Four spins coupled to three boson modes

X and Z are Pauli matrices, a string is a product of them, and a₁, a₂ and a₃ annihilate bosons. Enclose the lowest eigenvalue E₀ of
  (a) H = −2X₁ − 3X₂ − 2X₃ − 2X₄ + a₁†a₁ + (a₁ + a₁†)(Z₁ + 2Z₂ + Z₃) + a₂†a₂ + (a₂ + a₂†)(Z₁ + Z₂ + 2Z₃ − Z₄) + 2a₃†a₃ + (a₃ + a₃†)(−Z₁ + Z₄)
  (b) H = −X₁ − X₂ − 3X₃ − X₄ + a₁†a₁ + (a₁ + a₁†)(2Z₁ + 2Z₂ + 2Z₃) + a₂†a₂ + (a₂ + a₂†)(Z₁ + Z₂ + Z₃ + 2Z₄) + a₃†a₃ + (a₃ + a₃†)(2Z₁ − Z₄)
  (c) H = −2X₁ − 3X₂ − 3X₃ − X₄ + 2a₁†a₁ + (a₁ + a₁†)(2Z₁ + 2Z₂ + Z₃) + a₂†a₂ + (a₂ + a₂†)(−Z₁ − Z₂ + Z₃ + 2Z₄) + 4a₃†a₃ + (a₃ + a₃†)(Z₁ + Z₄)
  (d) H = −3X₁ − X₂ − 4X₃ − X₄ + 4a₁†a₁ + (a₁ + a₁†)(2Z₁ + Z₂ + 2Z₃) + 4a₂†a₂ + (a₂ + a₂†)(2Z₁ − Z₂ + Z₃ − Z₄) + a₃†a₃ + (a₃ + a₃†)(−Z₁ + 2Z₄)

Bounds are rounded outwards (lower ones down, upper ones up). Percentages come from the rounded numbers as printed.

(a) A mode of frequency ω that couples to a spin operator Q has ωa†a + (a + a†)Q = ω(a + Q/ω)†(a + Q/ω) − Q²/ω. The first term is nonnegative, and is dropped. Here Q²/ω is
  (Z₁ + 2Z₂ + Z₃)²/1 = 6 + 4Z₁Z₂ + 2Z₁Z₃ + 4Z₂Z₃, for a₁
  (Z₁ + Z₂ + 2Z₃ − Z₄)²/1 = 7 + 2Z₁Z₂ + 4Z₁Z₃ − 2Z₁Z₄ + 4Z₂Z₃ − 2Z₂Z₄ − 4Z₃Z₄, for a₂
  (−Z₁ + Z₄)²/2 = 1 − Z₁Z₄, for a₃
so H ≥ −14 + K, with K = −2X₁ − 3X₂ − 2X₃ − 2X₄ − 6Z₁Z₂ − 6Z₁Z₃ − 8Z₂Z₃ + 3Z₁Z₄ + 2Z₂Z₄ + 4Z₃Z₄. On any set of mutually anticommuting strings P, Σ⟨P⟩² ≤ 1, because the operator Σ⟨P⟩P has the mean Σ⟨P⟩² and squares to that same number. These inequalities can be added with weights. The weighted sets
  6 × {X₁, Z₁Z₂}
  6 × {X₃, Z₁Z₃}
  8 × {X₂, Z₂Z₃}
  3 × {X₄, Z₁Z₄}
  2 × {X₂, Z₂Z₄}
  1 × {X₃, Z₃Z₄}
  3 × {X₄, Z₃Z₄}
add up to 6⟨X₁⟩² + 10⟨X₂⟩² + 7⟨X₃⟩² + 6⟨X₄⟩² + 6⟨Z₁Z₂⟩² + 6⟨Z₁Z₃⟩² + 8⟨Z₂Z₃⟩² + 3⟨Z₁Z₄⟩² + 2⟨Z₂Z₄⟩² + 4⟨Z₃Z₄⟩² ≤ 29. By Cauchy–Schwarz, with each squared coupling divided by its coefficient in that sum,
  ⟨K⟩² ≤ 29·(4/6 + 9/10 + 4/7 + 4/6 + 36/6 + 36/6 + 64/8 + 9/3 + 4/2 + 16/4) = 193691/210,
so E₀ ≥ −44.3701.

For an upper bound, give the spins (⟨Z⟩, ⟨X⟩) = (1, 0), (1, 0), (1, 0), (−0.96, 0.28), so that ⟨Q⟩ is 4 for a₁, 4.96 for a₂ and −1.96 for a₃. A coherent state with a = −⟨Q⟩/ω adds −⟨Q⟩²/ω, and ⟨H⟩ = −2·0.28 − 16 − 24.6016 − 0.5·3.8416 = −43.0824.

Hence −44.3701 ≤ E₀ ≤ −43.0824, a gap of 3.0% of the trial energy's depth below the mean over all spin states with no bosons (at 0).

(b) Here Q²/ω is
  (2Z₁ + 2Z₂ + 2Z₃)²/1 = 12 + 8Z₁Z₂ + 8Z₁Z₃ + 8Z₂Z₃, for a₁
  (Z₁ + Z₂ + Z₃ + 2Z₄)²/1 = 7 + 2Z₁Z₂ + 2Z₁Z₃ + 4Z₁Z₄ + 2Z₂Z₃ + 4Z₂Z₄ + 4Z₃Z₄, for a₂
  (2Z₁ − Z₄)²/1 = 5 − 4Z₁Z₄, for a₃
so H ≥ −24 + K, with K = −X₁ − X₂ − 3X₃ − X₄ − 10Z₁Z₂ − 10Z₁Z₃ − 10Z₂Z₃ − 4Z₂Z₄ − 4Z₃Z₄. The weighted sets
  3 × {X₁, Z₁Z₂}
  2 × {X₂, Z₁Z₂}
  5 × {X₃, Z₁Z₃}
  1 × {X₂, Z₂Z₃}
  4 × {X₃, Z₂Z₃}
  2 × {X₄, Z₂Z₄}
  1 × {X₃, Z₃Z₄}
  1 × {X₄, Z₃Z₄}
add up to 3⟨X₁⟩² + 3⟨X₂⟩² + 10⟨X₃⟩² + 3⟨X₄⟩² + 5⟨Z₁Z₂⟩² + 5⟨Z₁Z₃⟩² + 5⟨Z₂Z₃⟩² + 2⟨Z₂Z₄⟩² + 2⟨Z₃Z₄⟩² ≤ 19. By Cauchy–Schwarz,
  ⟨K⟩² ≤ 19·(1/3 + 1/3 + 9/10 + 1/3 + 100/5 + 100/5 + 100/5 + 16/2 + 16/2) = 14801/10,
so E₀ ≥ −62.4721.

For an upper bound, give the spins (⟨Z⟩, ⟨X⟩) = (1, 0), (1, 0), (1, 0), (1, 0), so that ⟨Q⟩ is 6 for a₁, 5 for a₂ and 1 for a₃. Then ⟨H⟩ = −36 − 25 − 1 = −62.

Hence −62.4721 ≤ E₀ ≤ −62, a gap of 0.76% of the trial energy's depth below the mean over all spin states with no bosons (at 0).

(c) Here Q²/ω is
  (2Z₁ + 2Z₂ + Z₃)²/2 = 9/2 + 4Z₁Z₂ + 2Z₁Z₃ + 2Z₂Z₃, for a₁
  (−Z₁ − Z₂ + Z₃ + 2Z₄)²/1 = 7 + 2Z₁Z₂ − 2Z₁Z₃ − 4Z₁Z₄ − 2Z₂Z₃ − 4Z₂Z₄ + 4Z₃Z₄, for a₂
  (Z₁ + Z₄)²/4 = 1/2 + (1/2)Z₁Z₄, for a₃
so H ≥ −12 + K, with K = −2X₁ − 3X₂ − 3X₃ − X₄ − 6Z₁Z₂ + (7/2)Z₁Z₄ + 4Z₂Z₄ − 4Z₃Z₄. The weighted sets
  5 × {X₁, Z₁Z₂}
  4 × {X₂, Z₁Z₂}
  2 × {X₁, Z₁Z₄}
  3 × {X₄, Z₁Z₄}
  6 × {X₂, Z₂Z₄}
  7 × {X₃, Z₃Z₄}
add up to 7⟨X₁⟩² + 10⟨X₂⟩² + 7⟨X₃⟩² + 3⟨X₄⟩² + 9⟨Z₁Z₂⟩² + 5⟨Z₁Z₄⟩² + 6⟨Z₂Z₄⟩² + 7⟨Z₃Z₄⟩² ≤ 27. By Cauchy–Schwarz,
  ⟨K⟩² ≤ 27·(4/7 + 9/10 + 9/7 + 1/3 + 36/9 + (49/4)/5 + 16/6 + 16/7) = 54783/140,
so E₀ ≥ −31.7815.

For an upper bound, give the spins (⟨Z⟩, ⟨X⟩) = (1, 0), (0.96, 0.28), (−0.96, 0.28), (−1, 0), so that ⟨Q⟩ is 2.96 for a₁, −4.92 for a₂ and 0 for a₃. Then ⟨H⟩ = −3·0.28 − 3·0.28 − 0.5·8.7616 − 24.2064 = −30.2672.

Hence −31.7815 ≤ E₀ ≤ −30.2672, a gap of 5.0% of the trial energy's depth below the mean over all spin states with no bosons (at 0).

(d) Here Q²/ω is
  (2Z₁ + Z₂ + 2Z₃)²/4 = 9/4 + Z₁Z₂ + 2Z₁Z₃ + Z₂Z₃, for a₁
  (2Z₁ − Z₂ + Z₃ − Z₄)²/4 = 7/4 − Z₁Z₂ + Z₁Z₃ − Z₁Z₄ − (1/2)Z₂Z₃ + (1/2)Z₂Z₄ − (1/2)Z₃Z₄, for a₂
  (−Z₁ + 2Z₄)²/1 = 5 − 4Z₁Z₄, for a₃
so H ≥ −9 + K, with K = −3X₁ − X₂ − 4X₃ − X₄ − 3Z₁Z₃ − (1/2)Z₂Z₃ + 5Z₁Z₄ − (1/2)Z₂Z₄ + (1/2)Z₃Z₄. The weighted sets
  6 × {X₃, Z₁Z₃}
  1 × {X₂, Z₂Z₃}
  6 × {X₁, Z₁Z₄}
  2 × {X₄, Z₁Z₄}
  1 × {X₂, Z₂Z₄}
  1 × {X₃, Z₃Z₄}
add up to 6⟨X₁⟩² + 2⟨X₂⟩² + 7⟨X₃⟩² + 2⟨X₄⟩² + 6⟨Z₁Z₃⟩² + ⟨Z₂Z₃⟩² + 8⟨Z₁Z₄⟩² + ⟨Z₂Z₄⟩² + ⟨Z₃Z₄⟩² ≤ 17. By Cauchy–Schwarz,
  ⟨K⟩² ≤ 17·(9/6 + 1/2 + 16/7 + 1/2 + 9/6 + (1/4)/1 + 25/8 + (1/4)/1 + (1/4)/1) = 9673/56,
so E₀ ≥ −22.1428.

For an upper bound, give the spins (⟨Z⟩, ⟨X⟩) = (−0.96, 0.28), (0.6, 0.8), (−0.8, 0.6), (1, 0), so that ⟨Q⟩ is −2.92 for a₁, −4.32 for a₂ and 2.96 for a₃. Then ⟨H⟩ = −3·0.28 − 0.8 − 4·0.6 − 0.25·8.5264 − 0.25·18.6624 − 8.7616 = −19.5988.

Hence −22.1428 ≤ E₀ ≤ −19.5988, a gap of 13% of the trial energy's depth below the mean over all spin states with no bosons (at 0).